Finite-size gap criteria for a 5-state chain with a matrix-product ground state

On an infinite chain with the states |0⟩, |1⟩, |2⟩, |3⟩, |4⟩, Ω has amplitudes ⋯A(s₁)A(s₂)⋯, where
A(0) = [[0,1,0], [0,0,1], [−1,0,0]]
A(1) = [[0,1,0], [0,0,1], [1,0,0]]
A(2) = [[0,0,1], [1,0,0], [0,1,0]]
A(3) = [[1,0,0], [0,−1,0], [0,0,−1]]
A(4) = [[0,0,1], [−1,0,0], [0,−1,0]]
In H = Σhᵢ, each h projects 2 adjacent sites on the kernel of their density matrix in Ω. Bound the bulk gap Δ.

All bounds are rounded outwards (lower ones down, upper ones up). The percentage width comes from the printed bounds, as does the percentage after “at least”, which is rounded down.

The entries of A(s₁)A(s₂) give the 2-site states that occur in Ω:
(1,1): |02⟩ − |04⟩ + |12⟩ − |14⟩ − |20⟩ + |21⟩ + |33⟩ − |40⟩ + |41⟩
(1,2): −|03⟩ − |13⟩ + |22⟩ − |24⟩ + |30⟩ + |31⟩ + |42⟩ − |44⟩
(1,3): |00⟩ + |01⟩ + |10⟩ + |11⟩ − |23⟩ + |32⟩ + |34⟩ − |43⟩
(2,1): −|00⟩ + |01⟩ − |10⟩ + |11⟩ + |23⟩ − |32⟩ + |34⟩ − |43⟩
(2,2): |02⟩ − |04⟩ + |12⟩ − |14⟩ + |20⟩ + |21⟩ + |33⟩ − |40⟩ − |41⟩
(2,3): −|03⟩ − |13⟩ + |22⟩ + |24⟩ − |30⟩ − |31⟩ − |42⟩ − |44⟩
(3,1): −|03⟩ + |13⟩ + |22⟩ − |24⟩ + |30⟩ − |31⟩ − |42⟩ + |44⟩
(3,2): −|00⟩ − |01⟩ + |10⟩ + |11⟩ − |23⟩ − |32⟩ + |34⟩ + |43⟩
(3,3): −|02⟩ − |04⟩ + |12⟩ + |14⟩ + |20⟩ + |21⟩ + |33⟩ − |40⟩ − |41⟩
They span 9 of 25 dimensions. Products of length 2 span all 3×3 matrices and 3 sites have exactly 9 zero-energy states. So on any longer stretch those differ only by their end indices, and Ω is the infinite chain's only one. The range of h is the orthogonal complement, spanned by these orthogonal vectors (squared norms in brackets):
φ₁ = |00⟩ − |32⟩ (2); φ₂ = |01⟩ + |43⟩ (2); φ₃ = |10⟩ + |23⟩ (2); φ₄ = |11⟩ − |34⟩ (2); φ₅ = |00⟩ − |01⟩ − |10⟩ + |11⟩ + |23⟩ + |32⟩ + |34⟩ + |43⟩ (8)
φ₆ = |02⟩ + |14⟩ (2)
φ₇ = |03⟩ + |22⟩ (2); φ₈ = |13⟩ − |44⟩ (2); φ₉ = |24⟩ + |30⟩ (2); φ₁₀ = |31⟩ − |42⟩ (2); φ₁₁ = |03⟩ − |13⟩ − |22⟩ − |24⟩ + |30⟩ − |31⟩ − |42⟩ − |44⟩ (8)
φ₁₂ = |04⟩ + |12⟩ (2); φ₁₃ = |21⟩ − |33⟩ (2); φ₁₄ = |04⟩ − |12⟩ + |21⟩ + |33⟩ (4); φ₁₅ = |04⟩ − |12⟩ − |21⟩ − |33⟩ − 4|40⟩ (20)
φ₁₆ = |20⟩ + |41⟩ (2)

H² is H plus anticommutators, and only those of overlapping terms can be negative. Projectors obey {h₁,h₂} ≥ −c(h₁ + h₂), where c² is the largest eigenvalue x < 1 of h₁h₂. Its distinct blocks with such an x above 0:
On the 41 states connected to |000⟩ h₁ and h₂ have ranks 26 and 26; (16x − 1)(x − 1)¹⁴(64x² − 32x + 1)(25600x³ − 17984x² + 2256x − 49)(1024x³ − 768x² + 144x − 1)² = 0; x = 0.548
On the 42 states connected to |002⟩ h₁ and h₂ have ranks 27 and 27; (16x − 1)(100x − 9)(4x − 1)(x − 1)¹⁵(1024x⁴ − 1024x³ + 320x² − 33x + 1)(409600x⁵ − 451584x⁴ + 171008x³ − 24064x² + 692x − 1) = 0; x = 0.480
So c ≤ 0.741: H² ≥ (1 − 2c)H has coefficient −0.482 and fails.

Finite-size criteria. Let εₘ be the least nonzero level of m consecutive terms. Here ε₃ ≥ 0.2884, so for weights wⱼ the translates of (Σwⱼhⱼ)² sum to at least ε₃(Σwⱼ)²H/3, by Cauchy–Schwarz. That sum counts the products of terms n apart with weight qₙ = Σwⱼwⱼ₊ₙ. Compared with q₁H², it lacks only products of commuting terms, which are ≥ 0, and h² = h bounds its excess.
Knabe's flat weights: w = (1, 1, 1), q = (3, 2, 1), so 2H² + H ≥ (3²/3)·0.2884H, which is empty unless ε₃ > 1/3.
Gosset and Mozgunov's j(m + 1 − j): w = (3, 4, 3), q = (34, 24, 9), so 24H² + 10H ≥ (10²/3)·0.2884H, which is empty unless ε₃ > 3/10.

The transfer map E(X) = ΣA(s)XA(s)ᵀ is [[1,2,2], [2,1,2], [2,2,1]] on X₁₁,X₂₂,X₃₃, [[−1,2], [2,1]] on X₁₂,X₂₃ (likewise transposed) and −1 on X₁₃ (likewise transposed). From (x + 1)⁴(x − 5)(x² − 5)² = 0 its top eigenvalue is λ = 5, with left eigenvector L = diag(1, 1, 1) and right R = diag(1, 1, 1). The next in modulus is 2.236, so the correlation length is 1.24.

Upper bound. Superpose, with phases zˣ = e^(ikx), the states in which site x has B in place of A, where B(0) = 3e₁₃, B(1) = 3e₁₃, B(2) = e₁₁ + 2e₃₃, B(3) = −2e₂₃, B(4) = −e₁₁ − 2e₃₃ in matrix units eᵢⱼ. A term of H feels only the copies with B under it, and each φ with N ≠ 0 contributes:
φ | N = ⟨φ|BA + zAB⟩ | tr(N†LNR)/‖φ‖²
φ₁ | (−3−z)e₁₁ + 2e₂₂ − ze₃₃ | 15/2 + 3 cos k
φ₂ | 2e₁₁ + (2−z)e₃₃ | 9/2 − 2 cos k
φ₃ | −2e₁₁ + (−2+z)e₃₃ | 9/2 − 2 cos k
φ₄ | (3+z)e₁₁ − 2e₂₂ + ze₃₃ | 15/2 + 3 cos k
φ₆ | −2ze₃₁ | 2
φ₇ | −2e₁₃ + ze₂₁ + 2e₃₂ | 9/2
φ₈ | −2e₁₃ − ze₂₁ − 2e₃₂ | 9/2
φ₉ | (1+z)e₁₃ + (2−z)e₂₁ − 2e₃₂ | 11/2 − cos k
φ₁₀ | (1+z)e₁₃ + (−2+z)e₂₁ + 2e₃₂ | 11/2 − cos k
φ₁₁ | 4e₂₁ | 2
φ₁₂ | 2ze₃₁ | 2
φ₁₃ | e₁₂ + (−2+z)e₂₃ + 2e₃₁ | 5 − 2 cos k
φ₁₄ | −5e₁₂ + (2+z)e₂₃ + 2e₃₁ | 17/2 + cos k
φ₁₅ | −3e₁₂ + (−2+3z)e₂₃ − 10e₃₁ | 61/10 − (3/5) cos k
φ₁₆ | −4e₃₁ | 8
The sum 388/5 − (8/5) cos k, over λ²tr(LR) = 75, is the energy per site: 76/75 at k = 0. Copies 0,1,2,3 sites apart overlap by 32/15, 8/25, 72/125, 8/125, and the Fourier sum of all overlaps is the squared norm per site, 328/75. So Δ ≤ 19/82. The single mode Σₓe^(ikx)(Oₓ − ⟨O⟩)Ω with O = |0⟩⟨4| and k = 0 gives 603/710. Optimizing B on 1, 2, 3 sites (36, 180, 900 parameters, 6 s) gives Δ ≤ 0.221, 0.202, 0.200 at k = 0.

The lower bounds from each length follow, but no length makes a finite-size criterion positive. A semidefinite program also finds a γ for which H² − γH splits into positive m-term pieces and positive distant products, so Δ ≥ γ.
m | largest matrix | εₘ ≥ | unknowns in the program | γ | seconds
2 | 42 | 0.2596 | 42 | fails (≈ −0.38) | 0.07
3 | 209 | 0.2884 | 2301 | 0.142 | 7

So 0.142 ≤ Δ ≤ 0.200, a width of 29% of the upper bound. The level ε₃ exceeds Δ by at least 44%.